Freezing one spin at a time: a lower bound for isoindole in the Hubbard model

The molecule is C₈H₇N, with the SMILES c1ccc2c[nH]cc2c1. Its nine heavy atoms, numbered in that order, have one π orbital each, and the 10 bonds are 1–2–…–9, 1–9 and 4–8. The Hamiltonian is H = −t Σ hᵢⱼ + Σ εᵢnᵢ + U Σ nᵢ↑nᵢ↓, where hᵢⱼ = Σσ (c†ᵢσ cⱼσ + h.c.) hops along a bond. Here t = 1 and U = 6, so energies are in units of t. The site energy εᵢ is −4.5 on nitrogen 6, and 0 elsewhere.

We bound E₀, the lowest energy of this finite lattice model with 10 π electrons, from below using only 9×9 matrices.

Bounds are rounded outwards (lower ones down, upper ones up), unless marked “about”. Gaps and percentages come from the printed numbers.

The Hückel levels are −4.929, −2.134, −1.228, −1.194, −0.295, 0.516, 1.275, 1.295 and 2.194, so 10 free electrons close a shell below a gap of 0.811. Minimizing the one-body part and the interaction separately gives about −13.56. From above, the best determinant found, which breaks spin symmetry with |n↑ − n↓| up to 0.90, gives −6.018 and a Lanczos vector of spin 0 over 15,876 determinants gives E₀ ≤ −6.872, a correlation energy of 0.854.

Every multiplet has a state with five electrons of each spin. Write H = H↑ + H↓, where H↑ has the up spins' one-body terms and half of the interaction. The down electrons don't move in H↑ (a Falicov–Kimball model), so its minimum is found by freezing them on five atoms, raising those by 3, and filling the lowest five levels. H↓ has the same minimum. There are 126 patterns, in 66 symmetry classes, and all were bounded in interval arithmetic in <0.01 s. These are the lowest eight and the highest two. A bond is cut if just one of its ends holds a frozen electron.

frozen on | equivalent patterns | bonds cut | moving electrons there | energy ≥
{1, 3, 4, 5, 8} | 2 | 6 | 1.32 | −4.5954
{1, 2, 3, 5, 8} | 2 | 7 | 1.35 | −4.5145
{2, 3, 4, 7, 9} | 2 | 7 | 1.35 | −4.4725
{1, 3, 4, 7, 8} | 2 | 6 | 1.32 | −4.4151
{1, 2, 3, 4, 7} | 2 | 5 | 1.33 | −4.3624
{1, 3, 4, 5, 7} | 2 | 7 | 1.34 | −4.3593
{2, 3, 4, 5, 8} | 2 | 4 | 1.29 | −4.3393
{3, 4, 5, 8, 9} | 2 | 4 | 1.31 | −4.3388
{1, 2, 3, 4, 6} | 2 | 5 | 1.37 | −2.5335
{1, 2, 3, 6, 9} | 1 | 4 | 1.46 | −2.3547

With {1, 3, 4, 5, 8} frozen, the filled levels are −4.843, −0.870, −0.398, 0.053 and 1.462, and the next is 3.114. Before rounding, the filled levels add up to the table's first energy, so E₀ ≥ 2×(−4.5954) = −9.1908. That closes 65% of the distance from −13.56 to the upper bound and leaves 272% of the correlation energy.

Nothing yet makes the frozen and the moving electrons share one density, as the two spins do at Sᶻ = 0 in any multiplet. Adding Σ wᵢ(nᵢ↑ − nᵢ↓) to H↑ and subtracting it from H↓ leaves H unchanged, and keeps the halves mirror images. A moving electron now pays wᵢ and a frozen one −wᵢ. The table gives mean densities per spin and atom for the pattern above, each rounded on its own, and tuned values of w, with w₁ = 0.

equivalent atoms | frozen | moving | trial state | w
1, 2 | 1/2 | 0.51 | 0.50 | 0
3, 9 | 1/2 | 0.55 | 0.50 | 0
4, 8 | 1 | 0.38 | 0.51 | −0.06
5, 7 | 1/2 | 0.57 | 0.52 | 0.04
6 | 0 | 0.98 | 0.94 | 0.68

lowest patterns now | bonds cut | filled levels' sum ≥ | Σw over the pattern | energy ≥
{1, 3, 5, 6, 7} | 6 | −3.0925 | 0.76 | −3.8525
{1, 2, 3, 5, 8} | 7 | −3.8694 | −0.02 | −3.8494
{1, 3, 5, 6, 8} | 9 | −3.1891 | 0.66 | −3.8491
{1, 3, 4, 5, 8} | 6 | −3.9283 | −0.08 | −3.8483
{3, 5, 6, 7, 9} | 6 | −3.0877 | 0.76 | −3.8477
{2, 3, 4, 7, 9} | 7 | −3.8326 | −0.02 | −3.8126

So E₀ ≥ 2×(−3.8525) = −7.7050, and the gap shrinks by 64%, to 98% of the correlation energy. For other electron numbers N the same steps give:

U | N | a lowest pattern at w = 0 | bonds cut | E₀ ≥ | with tuned w | E₀ ≤ (determinant)
6 | 8 | {1, 3, 5, 7} | 8 | −14.880 | −11.202 | −8.999
6 | 12 | {1, 2, 3, 4, 8, 9} | 2 | 0.530 | 2.359 | 4.287